Weighted clusters for a compass–Heisenberg-type model on a four-coordinated trigonal net, K = (−1, −1), J = 0.2

Spins 1/2 with Pauli matrices σ = (X, Y, Z) sit on an infinite four-coordinated trigonal net. Its 3D cell has six sites (A1 to A6), and A5(0,0,−1) is A5 shifted by (0,0,−1) cells. Each cell's twelve bonds form two symmetry classes:
class 1, K₁ = −1: x-bonds A1–A5, A1–A5(0,0,−1), A2–A6, A2–A6(0,0,−1), A3–A4, A3–A4(0,0,−1) (making chains)
class 2, K₂ = −1: y-bonds A1–A2, A1–A3, A2–A3(0,0,1); z-bonds A4–A5(1,1,0), A4–A6(0,1,0), A5–A6(−1,0,−1) (making chains)
H = Σ K σᵞᵢσᵞⱼ + J Σ σᵢ·σⱼ counts each bond once, with J = 0.2. Here γ is the bond's own axis. Bound the ground-state energy per site, e.

Bounds are rounded outwards (lower ones down, upper ones up). Unless stated otherwise, gaps and percentages come from the printed numbers.

Let k₁, k₂ be the means of ⟨σᵞσᵞ⟩ over each class and c₁, c₂ those of ⟨σ·σ⟩ over each class. Then e = −k₁ − k₂ + 0.2 c₁ + 0.2 c₂. A symmetry that permutes the bonds' axes permutes X, Y and Z with them, by a rotation that includes time reversal if the permutation is odd. One bond is diagonal in Bell states, with levels 0.4, 1.2, −0.8, −0.8. Term by term, e ≥ −2 × 0.8 = −1.6000.

Any state bounds e from above. These repeat a unit along the given cell vectors, perhaps with commuting or disjoint gates on top, so that interval arithmetic can evaluate them on the infinite lattice.
optimized unit | repeated by | e ≤
six unentangled spins | (1,0,0) (0,1,0) (0,0,1) | −0.8666
six spins with 12 commuting gates exp(−iθSᶻSᶻ), one a bond, in local axes | (1,0,0) (0,1,0) (0,0,1) | −0.9485
one 12-site cluster | (1,0,0) (0,1,0) (0,0,2) | −0.9276
one 12-site cluster joined by three 4-site gates | (1,0,1) (0,1,1) (0,0,2) | −0.9562

For Anderson's cluster bound, spread one cell's total couplings, −6 for k₁, −6 for k₂, 1.2 for c₁ and 1.2 for c₂, over the matching terms in a cluster, to make an operator W. Averaged over its symmetry copies, ⟨W⟩ = 6e in the ground state, so e ≥ λ/6 for its lowest eigenvalue λ. The weights can be tuned, and other terms added with weights that cancel over equivalent places, since neither changes that average. These are five of 38 clusters tried with tuned weights, each the best trade-off of bound and simplicity in its size range, except IV, picked as a weaker contrast:
I, a class-1 bond with four of its six neighbours: A1, A5, A1(0,0,1), A5(0,0,−1), A2, A6(−1,0,−1)
II, a class-1 bond with four of its six neighbours and two further sites: A1, A5, A1(0,0,1), A5(0,0,−1), A2, A6(−1,0,−1), A3(0,0,1), A4(−1,−1,−1)
III, A1 with its four neighbours and six further sites: A1, A2, A3, A5, A5(0,0,−1), A2(0,0,−1), A3(0,0,1), A4, A6(0,0,−1), A6(−1,0,−1), A4(−1,−1,−1)
IV, a pentagon with six of its ten neighbours: A1, A2, A3(0,0,1), A4, A3, A1(0,0,1), A2(0,0,−1), A5, A6(0,0,−1), A6, A5(0,0,−1)
V, A1 with its four neighbours and eight further sites: A1, A2, A3, A5, A5(0,0,−1), A2(0,0,−1), A3(0,0,1), A1(0,0,1), A1(0,0,−1), A4, A6(0,0,−1), A6(−1,0,−1), A4(−1,−1,−1)

The table has certified lower bounds on e, with the number of free weights in brackets. The gap is from a row's best bound to the best trial state's energy, relative to that energy's magnitude, 0.9562.
cluster | sites | bonds by class | equal weights | tuned weights | added pair terms | added four-site terms | gap | seconds
I | 6 | 3+2 | −1.1741 | −1.1542 (2) | −1.1528 (4) | none free | 21% | 0.1
II | 8 | 3+6 | −1.1998 | −1.0896 (6) | −1.0809 (18) | not run | 13% | 0.3
III | 11 | 6+7 | −1.1527 | −1.0565 (10) | −1.0089 (53) | not run | 5.5% | 10
IV | 11 | 8+5 | −1.1110 | −1.0984 (10) | −1.0068 (58) | not run | 5.3% | 17
V | 13 | 8+9 | −1.0920 | −1.0419 (14) | −0.9986 (83)* | not run | 4.4% | 67
A * marks a search that stopped early. On V, tuned weights close 37% of the gap from −1.0920 and added pair terms 32%.

Number the sites of V from 1 to 13. Each row's terms share its weight evenly.
for | terms | equal weight | mean in a ground state of that W | tuned weight
k₁ | 1–4, 1–5 | −1.5 | 0.608 | −3.915
k₁ | 2–11, 3–10 | −1.5 | 0.651 | −1.002
k₁ | 4–8, 5–9 | −1.5 | 0.654 | −0.892
k₁ | 6–11, 7–10 | −1.5 | 0.641 | −0.191
k₂ | 1–2, 1–3 | −4/3 | 0.551 | −2.93
k₂ | 2–7, 3–6 | −4/3 | 0.623 | −0.785
k₂ | 4–12, 5–13 | −4/3 | 0.614 | −1.612
k₂ | 6–9, 7–8 | −4/3 | 0.604 | −0.588
k₂ | 12–13 | −2/3 | 0.986 | −0.085
c₁ | 1–4, 1–5 | 0.3 | 0.450 | 1.043
c₁ | 2–11, 3–10 | 0.3 | 0.368 | 0.067
c₁ | 4–8, 5–9 | 0.3 | 0.502 | 0.135
c₁ | 6–11, 7–10 | 0.3 | 0.357 | −0.045
c₂ | 1–2, 1–3 | 4/15 | 0.393 | 0.538
c₂ | 2–7, 3–6 | 4/15 | 0.502 | 0.32
c₂ | 4–12, 5–13 | 4/15 | 0.512 | 0.133
c₂ | 6–9, 7–8 | 4/15 | 0.431 | 0.144
c₂ | 12–13 | 2/15 | 0.999 | 0.065
Equal weights let k₂ be 0.551 on 1–2 but 0.986 on the equivalent 12–13. Tuning gives these two terms the weights −1.5 and −0.085, and both means become 0.593 in a mixture of the tuned W's lowest states. With these rounded weights, interval Cholesky factorization proves W ≥ −6.2513, so e ≥ −1.0419.

That optimum still tells apart operators that the lattice makes equivalent. Added terms equalize the sets (a), (b) and (c) in turn, each the best of up to four tried, using eleven of the 69 further free weights.
set | added terms | mean just before its turn | weight
(a) | Y₁Y₈, Y₁Y₉ | 0.398 | −0.186
(a) | Y₃Y₇, Y₂Y₆ | 0.562 | 0.385
(a) | Z₄Z₅ | 0.268 | −0.199
(b) | X₁X₈, X₁X₉ | 0.571 | −0.081
(b) | X₃X₇, X₂X₆ | 0.441 | −0.714
(b) | X₄X₅ | 0.673 | 0.795
(c) | Y₁Y₄, Y₁Y₅ | −0.201 | −0.18
(c) | Z₁Z₄, Z₁Z₅ | −0.017 | 0.061
(c) | Y₂Y₁₁, Y₃Y₁₀ | −0.320 | 0.101
(c) | Z₂Z₁₁, Z₃Z₁₀ | 0.103 | 0.241
(c) | Y₄Y₈, Y₅Y₉ | −0.166 | −0.159
(c) | Z₄Z₈, Z₅Z₉ | −0.052 | −0.075
(c) | Y₆Y₁₁, Y₇Y₁₀ | −0.269 | −0.045
(c) | Z₆Z₁₁, Z₇Z₁₀ | 0.052 | 0.056
The 18 earlier weights are now −4.759, −1.01, −0.428, 0.197, −3.998, −1.271, −0.435, −0.335, 0.039, 1.003, 0.107, 0.112, −0.022, 0.702, 0.392, 0.007, 0.098, 0.001. With this rounding, W ≥ −6.0665, so e ≥ −1.0111, a gain of 0.0308. With unrounded weights, the three steps bring 30%, 48% and 22% of the gain. The table's −0.9986 comes from a separate certificate, with all 83 free weights tuned to seven decimals.

The best lower bound is the table's entry for V with added pair terms, whose certificate isn't printed. So −0.9986 ≤ e ≤ −0.9562, which is 0.0896 to 0.1320 below the unentangled state's −0.8666. Diagonalizing 12 sites with periods (1,0,0) (0,1,0) (0,0,2) gives an uncertified −0.9845.
uncertified mean | optimum of cluster V | best trial state | difference × coefficient in e
k₁ | 0.6608 | 0.8787 | −0.2179
k₂ | 0.5057 | 0.2460 | 0.2597
c₁ | 0.5185 | 0.8693 | 0.0702
c₂ | 0.3220 | −0.0275 | −0.0699
The last column adds up to 0.0421, which differs from cluster V's gap of 0.0424 owing to rounding.

Retuning cluster III, without added terms, at other values of J gives these bounds, beside its uncertified means:
J | e ≥ | k₁ | k₂ | c₁ | c₂
−0.4 | −1.9507 | 0.81 | 0.39 | 0.90 | 0.96
−0.2 | −1.5852 | 0.74 | 0.49 | 0.84 | 0.94
0 | −1.2540 | 0.62 | 0.64 | 0.60 | 0.62
0.4 | −0.9308 | 0.35 | 0.71 | −0.24 | 0.55
0.6 | −1.0167 | −0.25 | 0.53 | −1.44 | 0.22
1 | −1.9345 | −0.37 | −0.30 | −1.48 | −1.13
Used as a trial state at another J, the original ground state has energy e + (c₁ + c₂)(J − 0.2), which can't be below that row's bound. Since e ≤ −0.9562, J = 0.4 gives c₁ + c₂ ≥ (−0.9308 + 0.9562)/0.2 ≥ 0.127 and J = 0 gives c₁ + c₂ ≤ (−1.2540 + 0.9562)/(−0.2) ≤ 1.489.